Is there a gap in a qubit chain with the moves 0010 ↔ 1001 and 0111 ↔ 1110?

Each site of an infinite chain has the states |0⟩, |1⟩, and H = Σhᵢ, where hᵢ acts on 4 consecutive sites as P₁ + 2P₂, with orthogonal projectors on
P₁: |0010⟩ − |1001⟩
P₂: 3|0111⟩ − 2|1110⟩
Bound Δ, the infimum of the positive spectrum over all finite defects and domain walls between zero-energy states.

Lower bounds on the levels εₘ are rounded down.

Up to period 3, the repeating patterns on which no term acts are 0, 1, 01 and 011.

On 5 sites, h₁+h₂ splits the strings on which it acts into connected classes:
00010 01001 (and 1 more with this spectrum): [[1,−1], [−1,1]]/2, eigenvalues 0, 1
00100 10010 11001: [[1,−1,0], [−1,2,−1], [0,−1,1]]/2, eigenvalues 0, 1/2, 3/2
00111 01110 11100: [[18,−12,0], [−12,26,−12], [0,−12,8]]/13, eigenvalues 0, 14/13, 38/13
01111 11101 (and 1 more with this spectrum): [[18,−12], [−12,8]]/13, eigenvalues 0, 2

On 7 sites, h₁+h₂+h₃+h₄ has these lowest classes:
0000101 0010011 1001011 1100111 1101110 1111100: [[13,−13,0,0,0,0], [−13,26,−13,0,0,0], [0,−13,26,−13,0,0], [0,0,−13,49,−24,0], [0,0,0,−24,52,−24], [0,0,0,0,−24,16]]/26, characteristic polynomial x(676x⁵ − 4732x⁴ + 11462x³ − 11610x² + 4449x − 362), eigenvalues 0, 0.109, 0.659, 1.35, 1.77, …
0001000 0001111 0011101 0100100 0110010 0111001 1110001: [[13,0,0,−13,0,0,0], [0,36,−24,0,0,0,0], [0,−24,52,0,0,−24,0], [−13,0,0,26,−13,0,0], [0,0,0,−13,26,−13,0], [0,0,−24,0,−13,65,−24], [0,0,0,0,0,−24,16]]/26, eigenvalues 0, 0.152, 0.693, 0.767, 1.58, …
the 10 strings connected to 0010000: eigenvalues 0.000751, 0.148, 0.537, 0.693, …
0010001 0011111 0111011 1000010 1001001 1100101 1110011: [[13,0,0,0,−13,0,0], [0,36,−24,0,0,0,0], [0,−24,52,0,0,0,−24], [0,0,0,13,−13,0,0], [−13,0,0,−13,39,−13,0], [0,0,0,0,−13,26,−13], [0,0,−24,0,0,−13,29]]/26, characteristic polynomial x(2x − 1)(1352x⁵ − 10140x⁴ + 27162x³ − 31445x² + 14716x − 1828), eigenvalues 0, 0.189, 1/2, 0.812, 1.41, …

Lower bounds. Let εₘ be the least nonzero level of m consecutive terms with open ends. Terms more than 3 apart commute, so their products are ≥ 0, and ‖h‖ ≤ 2. Squaring the block and adding its translates, as Knabe did, then gives Δ ≥ (mεₘ − 3² × 2)/(m − 3), which no length below makes positive. A semidefinite program also looks for a γ for which H² − γH splits into positive m-term pieces and positive distant products, so Δ ≥ γ.
m | largest matrix | εₘ ≥ | in the class of | unknowns in the program | γ | seconds
4 | 10 | 0.000751 | 0010000 | 45 | fails (≈ −1.1) | 0.05
5 | 16 | 0.000458 | 00010000 | 181 | fails (≈ −0.56) | 0.1
6 | 26 | 0.000239 | 000010001 | – | not run | 0.04
7 | 49 | 0.00001 | 0000100011 | – | not run | 0.07
8 | 94 | 0.00001 | 00000100011 | – | not run | 0.1
9 | 218 | 0.00001 | 000000100011 | – | not run | 0.3

Upper bounds. H maps a finite defect in such patterns only to other shapes and positions of it, and any positive level among these is at least Δ (z is the Bloch phase per step, tried at ±1). A search of hundreds of defects for low levels gave these examples:
- …1010 011 000… and …1010 00101 000… form a closed class, which stays in place. On it 2H = [[1,−1], [−1,1]]. Here there is 1 zero mode, and the next level is 1.
- …111 0 111… only hops, in steps of 3. On it 13H = 26 − 12z − 12z⁻¹. At z = 1 this is 2/13.
- …000 10 0101… and …000 11001 1010… form a closed class, which travels in steps of 2. On it 2H = [[3−z−z⁻¹,−1], [−1,1]]. Its rank is 1 at z = 1, with null vector (1, 1), but 2 at z = −1. So a band rises continuously from zero, as about 1.0 times the squared change in wave number.

Hence Δ = 0, and no block of any length could give a positive bound.